Bounding an observable with 2-RDM conditions: 6 electrons in 6 orbitals of the cation N=C1[CH+]N1

The cation C₂H₃N₂⁺ (SMILES N=C1[CH+]N1, with its heavy atoms numbered from the left). Bond lengths in Å: N1–C2 1.20; C2–N4 1.44; N1–H5 1.01. We keep 6 electrons in 6 localized RHF/6-31G orbitals, and freeze the other 22. Filled in the mean field: 1 = σ(N1–H5), 2 = σ(C2–N4), 3 = π(N1–C2). Empty: 4 = π*(N1–C2), 5 = σ*(C2–N4), 6 = σ*(N1–H5).

H = Σ h_pq E_pq + ½ Σ (pq|rs)(E_pq E_rs − δ_qr E_ps), where E_pq = a_p†a_q + b_p†b_q, and a and b annihilate up and down electrons. Our bounds are for this finite model, defined by these rounded integrals, with h_pq = h_qp, (pq|rs) = (qp|rs) = (rs|pq) and all others zero. Repulsion integrals under 10 were replaced by their mean field. All energies are in millihartree.
h11 = −3148, h22 = −2869, h33 = −2804, h44 = −2466, h55 = −2215, h66 = −2014, h12 = 65, h15 = −6, h16 = −310, h25 = −187, h26 = 6, h34 = −109, h56 = 38
(11|11) = 756, (11|22) = 230, (11|33) = 455, (11|44) = 447, (11|55) = 298, (11|66) = 671, (22|22) = 700, (22|33) = 339, (22|44) = 382, (22|55) = 618, (22|66) = 210, (33|33) = 519, (33|44) = 513, (33|55) = 417, (33|66) = 402, (44|44) = 533, (44|55) = 459, (44|66) = 396, (55|55) = 640, (55|66) = 266, (66|66) = 669
(13|13) = 27, (14|14) = 29, (15|15) = 17, (16|16) = 166, (24|24) = 11, (25|25) = 154, (34|34) = 157, (35|35) = 16, (36|36) = 13, (45|45) = 27, (46|46) = 16
(11|12) = 20, (11|15) = 68, (11|16) = 58, (11|25) = 50, (11|26) = −17, (11|34) = 139, (11|56) = 34, (22|12) = −17, (22|15) = −37, (22|16) = 35, (22|25) = −66, (22|26) = 27, (22|34) = −87, (22|56) = −21, (33|12) = −10, (33|16) = 99, (33|25) = 81, (33|34) = 31, (33|56) = 18, (44|12) = −10, (44|16) = 103, (44|25) = 76, (44|34) = 12, (44|56) = 16, (55|12) = −21, (55|15) = −34, (55|16) = 54, (55|25) = 25, (55|26) = 17, (55|34) = −93, (55|56) = −10, (66|12) = 21, (66|15) = 57, (66|25) = 41, (66|26) = −20, (66|34) = 122, (66|56) = 25
(12|25) = −13, (12|34) = 13, (13|14) = 26, (13|36) = 15, (13|46) = 17, (14|36) = 16, (14|46) = 19, (15|16) = 12, (15|34) = 34, (16|25) = 12, (16|26) = 10, (16|34) = 51, (16|56) = 23, (23|35) = 11, (23|45) = −13, (24|35) = −11, (24|45) = 13, (25|26) = −13, (25|34) = −26, (25|56) = 11, (34|56) = 18, (35|45) = −17, (36|46) = 14

We want two-sided bounds on A = m2m3, a charge correlation of σ(C2–N4) and π(N1–C2), in the lowest singlet. Which conditions matter for it? The variational 2-RDM (two-electron reduced density matrix) lower bound, or bootstrap, is a semidefinite program. Its unknowns are the one- and two-body moments (expectation values), and it minimizes ⟨H⟩ under conditions that the true state meets. The moments that it finds, the minimizer, need not be those of any state. They can be taken real, and averaged over spin rotations and the changes of orbitals' signs that leave H unchanged. We start with the sum rules ⟨N⟩ = 6, ⟨E_pq N⟩ = 6⟨E_pq⟩ and ⟨S²⟩ = 0, and with ⟨O†O⟩ ≥ 0 for every O that removes two electrons (the P condition), adds two (Q) or moves one (G). To bound A, we minimize ⟨A⟩ or ⟨−A⟩ instead, with the ceiling ⟨H⟩ ≤ −11688.48, which is just above the energy of CISD (up to two electrons moved from 222000). We build several such CI states with the help of the exact eigenvector, and pick one with a small error. At each step we try further conditions, going on to larger ones, up to a limit, if none gains much. We shortlist them by their results, and from that list keep the cheapest that narrows the range at least three quarters as much as the best. Tables also give the gain in the energy bound.

For orbital 1, say, α1 = a1†a1, β1 = b1†b1, α1′ = 1 − α1, n1 = E11, m1 = 2 − n1, S1 is its spin, and z1, s1 and d1 project on zero, single and double occupation. A configuration lists the number of electrons in each orbital. We compare with a trial state, here the lowest singlet eigenvector, at −11690.421. Its main configurations, with their weights rounded down, are 222000 94.8%, 220200 3.1%, 202020 0.74%, 022002 0.68%, 121101 0.23%, 211110 0.10%. Numbers are computed in floating point unless they are called proved. Proved bounds are rounded outwards. Unproved energies and gains can be off by 1 in their last digit, as we round them so that they add up. Working uses the printed numbers, an expectation value given without working uses the unrounded moments, and a 0 may be a small number rounded.

The trial state has ⟨A⟩ = 0.0023. Adding λA to H, made Hermitian, would change its energy by λ⟨A⟩ − ½χλ² to second order, with χ = 0.00582 per hartree. So actual states with a small extra energy g can shift ⟨A⟩ by about √(2χg). P, Q and G bound the energy by −11696.859, which is g = 8.379 below the ceiling, and that suggests a range of ±0.0099. Diagonalizing H + λA for all λ shows that actual singlet states within that g shift it by −0.0023 and +0.0224 at most.

Step 1. The range is 0.0000 to 0.0940, a width of 0.0940. We always look at the end that is further from the trial state's value. Here that is the upper end, the minimizer of ⟨−A⟩. We show a few of the moments, rounded, in units of 10⁻⁴. We mostly pick ones that differ a lot from the trial state's, or that A or a test below depends on.
moment | meaning | trial state | minimizer
z1 | σ(N1–H5) empty | 74 | 101
m2m3 | holes in σ(C2–N4) times holes in π(N1–C2) | 23 | 940
m2n4 | holes in σ(C2–N4) times electrons in π*(N1–C2) | 24 | 901
m2n5 | holes in σ(C2–N4) times electrons in σ*(C2–N4) | 332 | 942
S1·S4 | spin correlation of σ(N1–H5) and π*(N1–C2) | 5 | 15
E43² | a pair from π(N1–C2) to π*(N1–C2) | −3498 | −3634
E52² | a pair from σ(C2–N4) to σ*(C2–N4) | −1759 | −2960
Against the trial state, the minimizer changes the terms of H that move no electrons by +34.89. Among the others, it saves most on moving a pair from σ(C2–N4) to σ*(C2–N4) (−18.50), then two electrons from σ(N1–H5) and π(N1–C2) to π*(N1–C2) and σ*(C2–N4) (−6.17).
With K = n4 + n5 + n6 electrons excited, ⟨K(K − 1)⟩/⟨K⟩ would be 1 for double excitations alone. It is 1.05 in the trial state and 2.75 in the minimizer, whose excitations come in larger bunches.

In the first two steps we search separately for broken equations ⟨[H, E_pq]⟩ = 0, and may reserve a numbered test for one of them, even if other kinds of test promise more. To find the other numbered tests, we scan thousands of simple inequalities at the minimizer, and pick a few that it breaks, favouring short ones with a large estimated gain.

Erdahl's T2 condition is ⟨O†O + OO†⟩ ≥ 0 for any sum O of products of a creator followed by two annihilators. The three-body terms cancel.
(1) This tests the amplitude for moving a pair from π(N1–C2) to π*(N1–C2) with the T2 operators u = b2†a3b3 and v = b2†a4b4, writing (u,v) for ⟨u†v + vu†⟩.
(u,u) = ⟨β2′α3β3 + β2α3′β3′⟩ = ⟨½ m2 + z3 − ½ m2m3⟩ = ½(490) + 351 − ½(940) = 126
(v,v) = ⟨β2′α4β4 + β2α4′β4′⟩ = ⟨1 − ½ m2 − n4 + d4 + ½ m2n4⟩ = 10000 − ½(490) − 774 + 360 + ½(901) = 9791.5
(u,v) = ⟨a4†b4†b3a3⟩ = ⟨½ E43²⟩ = ½(−3634) = −1817
For O = 5u + v, (O,O) = 25(126) + 9791.5 + 10(−1817) = −5228.5, which is impossible. The trial state gives 1969.

(2) W = S1·S3 − 2 S1·S4 vanishes unless σ(N1–H5) has an unpaired electron. If only orbital 3 has one too, W ≥ −¾, and if only 4 has, W ≥ −½. If both have, W is −¼ in the quartet and ¼ ± ½√7 in the doublets. So, rounding down, W ≥ −(9/8) s1.
⟨(9/8) s1 + S1·S3 − 2 S1·S4⟩ = (9/8)(17) + (−20) − 2(15) ≈ −31, which is impossible. The trial state gives 17.6.

(3) An odd number of electrons in σ(C2–N4), π(N1–C2) and σ*(C2–N4) leaves a net spin. With Y = m2 − m3 − n5 + 1 and T = S2 + S3 + S5, Y + 2Tz is odd, so its square is at least 1, and averaging over rotations gives 3Y² + 4T² ≥ 3.
⟨Y²⟩ = ⟨1 + 3 m2 − m3 − n5 + 2 z2 + 2 z3 + 2 d5 − 2 m2m3 − 2 m2n5 + 2 m3n5⟩ = 10000 + 3(490) − 771 − 481 + 2(237) + 2(351) + 2(232) − 2(940) − 2(942) + 2(837) = 9768
⟨T²⟩ = ⟨¾ s2 + ¾ s3 + ¾ s5 + 2 S2·S3 + 2 S2·S5 + 2 S3·S5⟩ = ¾(17) + ¾(70) + ¾(18) + 2(−17) + 2(−7) + 2(10) ≈ 51
⟨3Y² + 4T² − 3⟩ = 3(9768) + 4(51) − 30000 = −492, which is impossible. The trial state gives 119.

T1 is like T2, but for products of three annihilators. Braces limit O to some orbitals. Three sets in braces give the orbitals for each of O's three factors. Doublet or quartet limits O to that spin. We can ask that a few orbitals have a positive reduced density matrix, with only the electron numbers and spins that the other orbitals can complete. Its higher moments are new unknowns, shared with any other condition on those orbitals. The Brillouin conditions are ⟨[H, E_pq]⟩ = 0, which holds in any eigenstate.
A condition's cost is its number of Lagrange multipliers: one for an equation or inequality, and r(r + 1)/2 for each spin block with r rows, which makes 2034 for P, Q and G.
To search for good orbitals for a type of condition, we estimate the gains of many choices for the end that we look at, solve with up to three of the most promising, and list the best for that end. Other candidates may just take the orbitals of a numbered test. In all we solve with 14 conditions, and list 8.
condition | cost | energy gain | least ⟨A⟩ | greatest ⟨A⟩ | width
(1) with any coefficients | 3 | 0.000 | 0.0000 | 0.0666 | 0.0666
Brillouin conditions | 15 | 0.000 | 0.0000 | 0.0940 | 0.0940
T1 on {2,5}{3,4}{3,4} | 39 | 0.647 | 0.0000 | 0.0679 | 0.0679
(3) for every choice of orbitals | 60 | 0.053 | 0.0000 | 0.0892 | 0.0892
density matrix of {2,3,5} | 105 | 0.351 | 0.0000 | 0.0445 | 0.0445
(2) for every choice of orbitals | 120 | 0.134 | 0.0000 | 0.0934 | 0.0934
T1 on {2,3,4,5} | 220 | 1.263 | 0.0000 | 0.0620 | 0.0620
quartet T2 on {1,3,4,5}†{2,4,5}{3,4,5} | 300 | 1.587 | 0.0000 | 0.0603 | 0.0603
The Brillouin conditions close 0% of the energy gap, and 0% of the range. We keep the density matrix of {2,3,5}.

Step 2. We look at the upper end, the minimizer of ⟨−A⟩.
moment | meaning | trial state | minimizer
m2m3 | holes in σ(C2–N4) times holes in π(N1–C2) | 23 | 445
m2n4 | holes in σ(C2–N4) times electrons in π*(N1–C2) | 24 | 448
m2n5 | holes in σ(C2–N4) times electrons in σ*(C2–N4) | 332 | 693
E51E43 | electrons from σ(N1–H5) to σ*(C2–N4) and from π(N1–C2) to π*(N1–C2) | −605 | −1474
E52E62 | electrons from σ(C2–N4) to σ*(C2–N4) and from σ(C2–N4) to σ*(N1–H5) | 220 | 1004
⟨K(K − 1)⟩/⟨K⟩ is 2.17, against 1.05 in the trial state.

(4) An eigenstate's energy doesn't change to first order when σ*(C2–N4) is rotated into σ*(N1–H5), so ⟨[H, E65]⟩ = 0. We write out the commutator's largest terms, with the moments as plain numbers, and add the others last.
⟨[H, E65]⟩ = ⟨−154 E52E62 + 51 E51E43 + 408 E65m2 + 101 n5 − 13 E52² − 34 E61E43 − 101 n6 + …⟩ = −154(0.1004) + 51(−0.1474) + 408(−0.0118) + 101(0.0357) − 13(−0.2075) − 34(−0.0722) − 101(0.0243) + 11.01 ≈ −10.48, which is impossible.

(5) This tests the amplitude for moving two electrons from σ(C2–N4) and π*(N1–C2) to π(N1–C2) and σ*(C2–N4) with the T2 operators u = E32a5, v = E45a5 and w = E42a1.
(u,u) = ⟨m2 − ½ m2m3 − ½ m2n5 + ½ m3n5 − 2 S2·S3⟩ = 9
(v,v) = ⟨½ n4 + d5 − ½ n4n5⟩ = 425
(w,w) = ⟨2 − m1 − m2 − n4 + ½ m1m2 + ½ m1n4 + ½ m2n4 − 2 S2·S4⟩ = 19024
(u,v) = ⟨½ E32E54⟩ = 165
(u,w) = ⟨−½ E51E43⟩ = 737
(v,w) = ⟨½ E51E52⟩ = −149
For O = 20u − 7v − w, (O,O) = 400(9) + 49(425) + 19024 − 280(165) − 40(737) + 14(−149) = −34317, which is impossible. The trial state gives 16251.

T2′ extends T2 by letting each of its two squares add its own single annihilators, on any of the same orbitals, to O. A triangle inequality says that the probabilities of an occupation pattern on three spin orbitals and of its opposite have a nonnegative sum. The stability condition is ⟨[O†, [H, O]]⟩ ≥ 0 for every combination O of the E_pq, which keeps N and S and so can't lower the energy.
We solve with 18 conditions, and list 10.
condition | cost | energy gain | least ⟨A⟩ | greatest ⟨A⟩ | width
(4) alone | 1 | 0.018 | 0.0000 | 0.0416 | 0.0416
(5) alone | 1 | 0.495 | 0.0000 | 0.0417 | 0.0417
Brillouin conditions | 15 | 0.020 | 0.0000 | 0.0414 | 0.0414
quartet T1 on {1,3,4,5,6} | 55 | 1.112 | 0.0000 | 0.0410 | 0.0410
T2′ on {1,4} | 81 | 0.043 | 0.0000 | 0.0444 | 0.0444
density matrix of {1,5,6} | 105 | 1.348 | 0.0000 | 0.0391 | 0.0391
T2 on {3,4}†{1,5}{2,5} | 126 | 1.127 | 0.0000 | 0.0403 | 0.0403
all triangle inequalities | 440 | 0.120 | 0.0000 | 0.0440 | 0.0440
doublet T2 on {1,2,5,6}†{1,5}{3,4} | 528 | 2.610 | 0.0000 | 0.0364 | 0.0364
stability condition | 666 | 0.000 | 0.0000 | 0.0445 | 0.0445
We keep doublet T2 on {1,2,5,6}†{1,5}{3,4}.

Step 3. We look at the upper end, the minimizer of ⟨−A⟩.
moment | meaning | trial state | minimizer
d4 | π*(N1–C2) doubly occupied | 320 | 351
m2m3 | holes in σ(C2–N4) times holes in π(N1–C2) | 23 | 364
m2n4 | holes in σ(C2–N4) times electrons in π*(N1–C2) | 24 | 402
m3n4 | holes in π(N1–C2) times electrons in π*(N1–C2) | 1316 | 1502
E51E43 | electrons from σ(N1–H5) to σ*(C2–N4) and from π(N1–C2) to π*(N1–C2) | −605 | −1012
⟨K(K − 1)⟩/⟨K⟩ is 1.84, against 1.05 in the trial state.

(6) X = n4 − m3, the electrons in π(N1–C2) and π*(N1–C2) less 2, takes integer values, so X² ≥ X.
⟨X⟩ = ⟨n4 − m3⟩ = 819 − 775 = 44
⟨X²⟩ = ⟨m3 + n4 + 2 z3 + 2 d4 − 2 m3n4⟩ = 775 + 819 + 2(363) + 2(351) − 2(1502) = 18
⟨½X(X − 1)⟩ = ½(18) − ½(44) = −13, which is impossible. The trial state gives 4.5.

(7) An odd number of electrons in σ(N1–H5), π(N1–C2) and σ*(N1–H5) leaves a net spin. With Y = m1 − m3 + 2 n4 − n6 − 1 and T = S1 + S3 + S6, Y + 2Tz is odd, so 3Y² + 4T² ≥ 3.
⟨Y²⟩ = ⟨1 − m1 + 3 m3 + 3 n6 + 2 z1 + 2 z3 + 8 d4 + 2 d6 − 2 m1m3 + 4 m1n4 − 2 m1n6 − 4 m3n4 + 2 m3n6 − 4 n4n6⟩ = 10000 − 226 + 3(775) + 3(230) + 2(90) + 2(363) + 8(351) + 2(95) − 2(133) + 4(103) − 2(401) − 4(1502) + 2(228) − 4(205) = 9665
⟨T²⟩ = ⟨¾ s1 + ¾ s3 + ¾ s6 + 2 S1·S3 + 2 S1·S6 + 2 S3·S6⟩ = ¾(47) + ¾(49) + ¾(39) + 2(−19) + 2(−14) + 2(11) ≈ 57
⟨3Y² + 4T² − 3⟩ = 3(9665) + 4(57) − 30000 = −777, which is impossible. The trial state gives 279.

We solve with 12 conditions, and list 7.
condition | cost | energy gain | least ⟨A⟩ | greatest ⟨A⟩ | width
(7) alone | 1 | 0.000 | 0.0000 | 0.0353 | 0.0353
(6) alone | 1 | 0.000 | 0.0000 | 0.0361 | 0.0361
Brillouin conditions | 15 | 0.015 | 0.0000 | 0.0346 | 0.0346
T2 on {5,6} | 39 | 0.047 | 0.0000 | 0.0364 | 0.0364
quartet T1 | 210 | 0.213 | 0.0000 | 0.0332 | 0.0332
T1 on {1,2,5,6} | 220 | 1.029 | 0.0000 | 0.0305 | 0.0305
density matrix of {1,2,5,6} | 860 | 1.589 | 0.0000 | 0.0274 | 0.0274
We keep the density matrix of {1,2,5,6}.

Step 4. We look at the upper end, the minimizer of ⟨−A⟩.
moment | meaning | trial state | minimizer
m2m3 | holes in σ(C2–N4) times holes in π(N1–C2) | 23 | 274
m2n4 | holes in σ(C2–N4) times electrons in π*(N1–C2) | 24 | 305
m2n5 | holes in σ(C2–N4) times electrons in σ*(C2–N4) | 332 | 489
E43² | a pair from π(N1–C2) to π*(N1–C2) | −3498 | −3659
E52² | a pair from σ(C2–N4) to σ*(C2–N4) | −1759 | −1897
⟨K(K − 1)⟩/⟨K⟩ is 1.53, against 1.05 in the trial state.

(8) An odd number of electrons in σ(C2–N4), π*(N1–C2) and σ*(C2–N4) leaves a net spin. With Y = m2 − n4 − n5 + 1 and T = S2 + S4 + S5, Y + 2Tz is odd, so 3Y² + 4T² ≥ 3.
⟨Y²⟩ = ⟨1 + 3 m2 − n4 − n5 + 2 z2 + 2 d4 + 2 d5 − 2 m2n4 − 2 m2n5 + 2 n4n5⟩ = 10000 + 3(298) − 790 − 273 + 2(125) + 2(354) + 2(104) − 2(305) − 2(489) + 2(232) = 9873
⟨T²⟩ = ⟨¾ s2 + ¾ s4 + ¾ s5 + 2 S2·S4 + 2 S2·S5 + 2 S4·S5⟩ = ¾(48) + ¾(82) + ¾(66) + 2(−17) + 2(−9) + 2(−19) = 57
⟨3Y² + 4T² − 3⟩ = 3(9873) + 4(57) − 30000 = −153, which is impossible. The trial state gives 109.

(9) This tests the amplitude for moving two electrons from σ(C2–N4) and π*(N1–C2) to π(N1–C2) and σ*(C2–N4) with the T2 operators u = E32a5 and v = E45a5.
(u,u) = ⟨m2 − ½ m2m3 − ½ m2n5 + ½ m3n5 − 2 S2·S3⟩ = 298 − ½(274) − ½(489) + ½(216) − 2(0) = 24.5
(v,v) = ⟨½ n4 + d5 − ½ n4n5⟩ = ½(790) + 104 − ½(232) = 383
(u,v) = ⟨½ E32E54⟩ = ½(304) = 152
For O = 3u − v, (O,O) = 9(24.5) + 383 − 6(152) = −308.5, which is impossible. The trial state gives 199.

We solve with 16 conditions, and list 10. From a long list like this one we also drop some at random, but never the best of all for that end.
condition | cost | energy gain | least ⟨A⟩ | greatest ⟨A⟩ | width
(8) alone | 1 | 0.000 | 0.0000 | 0.0272 | 0.0272
(9) with any coefficients | 3 | 0.001 | 0.0000 | 0.0262 | 0.0262
Brillouin conditions | 15 | 0.001 | 0.0000 | 0.0266 | 0.0266
(8) for every choice of orbitals | 20 | 0.000 | 0.0000 | 0.0272 | 0.0272
T2 on {3,4}†{5}{2,5} | 24 | 0.021 | 0.0000 | 0.0259 | 0.0259
density matrices of {1,4,6}, {2,3,4} and {3,4,6} | 315 | 0.444 | 0.0000 | 0.0225 | 0.0225
quartet T2 on {1,3,4,5,6} | 1275 | 0.904 | 0.0000 | 0.0228 | 0.0228
all of T1 | 2695 | 1.374 | 0.0000 | 0.0177 | 0.0177
T2′ on {2,3,4,5} | 2928 | 0.229 | 0.0000 | 0.0232 | 0.0232
T2′ on {1,3,4,6} | 2928 | 0.800 | 0.0000 | 0.0230 | 0.0230
We keep all of T1.

For comparison, we add whole conditions to P, Q and G in place of ours.
condition | cost | energy gap | width | width with the Brillouin conditions too
all of T1 | 2695 | 0.721 | 0.0320 | 0.0320
all of T2′ | 30201 | 0.078 | 0.0168 | 0.0168

For the conditions that we kept, the Lagrange multipliers write A and −A as constants plus terms with nonnegative expectation values (sum-of-squares certificates, too long to print). Rounding them and the trial state, checking in exact arithmetic and rounding the result outwards proves −0.0001 ≤ ⟨A⟩ ≤ 0.0178.